How a potential on N polarizes the rest of nitroxyl

Nitroxyl, HNO, lies in the yz plane, with z pointing from N to O and H on the +y side. It has N–H = 1.07 Å, N–O = 1.20 Å and ∠HNO = 109°. Ĥ is the Coulomb Hamiltonian of 12 electrons (4 more are frozen) in 9 orbitals: 3a′² 4a′² 5a′² 6a′² 1a″² 7a′² of Hartree–Fock (RHF) in cc-pVDZ, and the 3 virtual combinations closest to the STO-3G space. Its rounded integrals define a finite-basis problem, not the continuum one. Energies are in Eh, with totals counted from E(RHF) = −129.799 Eh. The Fock levels are 3a′ −1.532 (59% on O), 4a′ −0.982 (48% on N), 5a′ −0.738 (54% on O), 6a′ −0.659 (54% on O), 1a″ −0.591 (57% on O), 7a′ −0.417 (49% on O), 2a″ 0.162 (57% on N), 8a′ 0.499 (57% on H) and 9a′ 0.759 (54% on N). Percentages are uncertified weights of orbitals on atoms and, below, of vectors in excitations i → a of the RHF determinant (only the largest are listed).

ψ is the lowest of 1316 ¹A′ states (in Cs), with energy E₀. Let O_b be the number of valence electrons on atom b, in Löwdin-orthogonalized projections of the valence STO-3G functions. Adding −εO_a to Ĥ, where a is N, changes ⟨O_b⟩ by εR_b to first order. Bound R_b, first when b is H. Bounds are rounded outwards. Widths are taken from the printed bounds; other table entries, intermediate steps and diagnostics use unrounded values.

As an exception, the self-response's ratio to the uncoupled one comes from the printed numbers. Its range is rounded outwards.

R_b = 2⟨f|K⁻¹|g⟩, where K = Ĥ − E₀, and f and g are the parts of O_aψ and O_bψ orthogonal to ψ. An untimed diagonalization, then verified, supplies ψ and the gap in K ⪰ Δ for each symmetry in which f has a part:
symmetry | states | lowest state | Δ | f consists of | ‖f‖ | ‖g‖ | ⟨f, g⟩
¹A′ | 1315 | 88% 7a′² → 2a″² | 0.257 | 24% 3a′ → 9a′ and 23% 1a″ → 2a″ | 0.9601 | 0.6227 | −0.3407

For any x and y, with residuals r = f − Kx and s = g − Ky, J = ⟨f, y⟩ + ⟨x, s⟩ is off by ⟨r|K⁻¹|s⟩. As ‖2K⁻¹ − 1/Δ‖ ≤ 1/Δ, R_b lies in 2J + (⟨r, s⟩ ± ‖r‖‖s‖)/Δ (Barnsley–Robinson). With x = y = 0 this is (−0.3407 ± 0.9601×0.6227)/0.257 ≈ [−3.66, 1.01]. Taking x = f/ω, with f's mean excitation energy ω = 1.34, and y likewise, gives −0.6253 + (−0.01460 ± 0.3403×0.1735)/0.257 ≈ [−0.92, −0.45]. Later rows make J stationary in larger spaces: the span of O_cψ over all atoms c, or excitations of the determinant. Widths are relative to the uncertified R_b = −0.657.
x and y | dimension | ms | 2J | centre shift | ± | R_b | relative width | R_a
x = y = 0 | 0 | 5 | 0 | −1.326 | 2.326 | [−3.66, 1.01] | 711% | [0.00, 7.18]
x ∝ f, y ∝ g | 1 | 8 | −0.625 | −0.057 | 0.23 | [−0.92, −0.45] | 72% | [1.37, 2.29]
span of all O_cψ | 2 | 8 | −0.631 | −0.036 | 0.198 | [−0.87, −0.46] | 62% | [1.40, 2.12]
singles | 11 | 26 | −0.527 | −0.648 | 1.212 | [−2.39, 0.04] | 370% | [1.23, 5.29]
up to doubles | 105 | 27 | −0.539 | −0.626 | 1.099 | [−2.27, −0.06] | 336% | [1.27, 5.12]
up to triples | 395 | 18 | −0.651 | −0.05 | 0.104 | [−0.81, −0.59] | 33% | [1.62, 2.01]
up to quadruples | 890 | 45 | −0.652 | −0.045 | 0.055 | [−0.76, −0.64] | 18% | [1.63, 1.88]
up to quintuples | 1215 | 79 | −0.65703 | −0.00024 | 0.0007 | [−0.6580, −0.6565] | 0.23% | [1.6530, 1.6564]

The 2 vectors made from the correlated ψ give an interval 5.4 times narrower than the 105 excitations of the determinant.

For all atoms, beside the uncertified sum over uncoupled RHF orbitals:
b | bonds from N | ⟨f, g⟩ | uncoupled | x ∝ f, y ∝ g | span of all O_cψ | up to quintuples | first of all the trial spaces to fix the sign
N | 0 | 0.9217 | 2.560 | [1.37, 2.29] | [1.40, 2.12] | [1.6530, 1.6564] | x ∝ f, y ∝ g
O | 1 | −0.5810 | −1.826 | [−1.56, −0.69] | [−1.47, −0.71] | [−0.9990, −0.9958] | x ∝ f, y ∝ g
H | 1 | −0.3407 | −0.735 | [−0.92, −0.45] | [−0.87, −0.46] | [−0.6580, −0.6565] | x ∝ f, y ∝ g

The signs provably alternate with the number of bonds. By the best bounds on R_a, the self-response is 0.64 to 0.65 times the uncoupled one.